Young-diagram inequalities for the SU(3) bond-alternating chain

For each n ∈ ℤ, the sites aₙ and bₙ have three states (colours), P swaps two sites, and

H = Σₙ [2 P(aₙ, bₙ) + 3 P(bₙ, aₙ₊₁)].

Bound the ground-state energy per cell, e, in exact rationals.

Bounds and percentage ranges are rounded outwards (lower ends down, upper ends up), but values after ≈ are rounded to the nearest. The gap and percentages come from the printed bounds.

Averaged over n, let x = ⟨P(aₙ, bₙ)⟩ and y = ⟨P(bₙ, aₙ₊₁)⟩, so that e = 2x + 3y. A block here is two groups of sites, with one coupling inside each and one between them. The sum P(A) of all swaps in a group equals Σ(column − row) over the boxes of its Young diagram, which has at most three rows and is written by row lengths. The swaps across are P(A; B) = P(A ∪ B) − P(A) − P(B), and α⊗β → γ gives the diagrams of A, B and A ∪ B. A block's lowest level, averaged over its images under the lattice's symmetries, is a linear inequality on the means, and a linear program combines these.

Single bonds give x ≥ −1 and y ≥ −1, so e ≥ −2 − 3 = −5. Such blocks of three, four, five or six gain nothing in x and y alone.

Bring in the uncoupled p = ⟨P(aₙ, aₙ₊₁) + P(bₙ, bₙ₊₁)⟩/2, which must cancel in the end:
- 2P(a₁, a₂; b₁) − P(a₁, a₂) is least for [11]⊗[1] → [111], at 2(−3 + 1) − (−1) = −3, tied with [2]⊗[1] → [21], so 2x + 2y − p ≥ −3.
- P(b₁, a₃; a₂, b₂) is least for [11]⊗[2] → [211], at −2 + 1 − 1 = −2, tied with [2]⊗[11] → [211] and [2]⊗[2] → [22], so y + p ≥ −1.
Then e = (2x + 2y − p) + (y + p) ≥ −3 − 1 = −4. An optimal point is x = −4/5, y = −4/5, p = −1/5.

All two-group blocks of up to six among seven consecutive sites (ordered a₁, b₁, a₂, …), with 9 unknowns, stay at −4. The uncoupled p was picked with hindsight, by trying subsets of the means in this program's certificate.

From above, take products of antisymmetrized blocks. A swap is −1 inside one, and between blocks its mean is the chance of equal colours. Periods of 1, 2, 3 and 4 cells were searched.
- Single sites, repeated every cell: give colour 1 to a₁ and colour 2 to b₁. Then x = 0 and y = 0, so e ≤ 0.
- Pairs, repeated every two cells: antisymmetrize b₁a₂ in colours {1, 2} and b₂a₃ in colours {1, 3}. Then x = 1/4 and y = −1, so e ≤ −5/2 = −2.5.
- Up to three sites, repeated every three cells: antisymmetrize a₁b₁a₂ in a singlet and b₂a₃b₃ in a singlet. Then x = (−2×1 + 1/3)/3 = −5/9 and y = (−2×1 + 1/3)/3 = −5/9, so e ≤ −25/9 ≈ −2.7778.

Numerically, weighted clusters of 9 sites certify e ≥ −3.704 (0.5 s), and a matrix-product state of bond dimension 32 certifies e ≤ −3.576 (1 s). The gap between the rational bounds −4 and −25/9 is 1.22, about 23% of the best upper bound's depth below the infinite-temperature energy of 5/3. By the numerical bounds, the rational lower bound's own error is 24 to 35% of that gap.

The matrix-product state has x = −0.561, y = −0.818 and p = 0.051 (uncertified). Its excess over −4, which includes its own error, is the sum of each inequality's slack times its multiplier:

inequality | slack | multiplier | product
2x + 2y − p ≥ −3 | 0.191 | 1 | 0.191
y + p ≥ −1 | 0.233 | 1 | 0.233

These products, from the rounded means, add up to 0.424.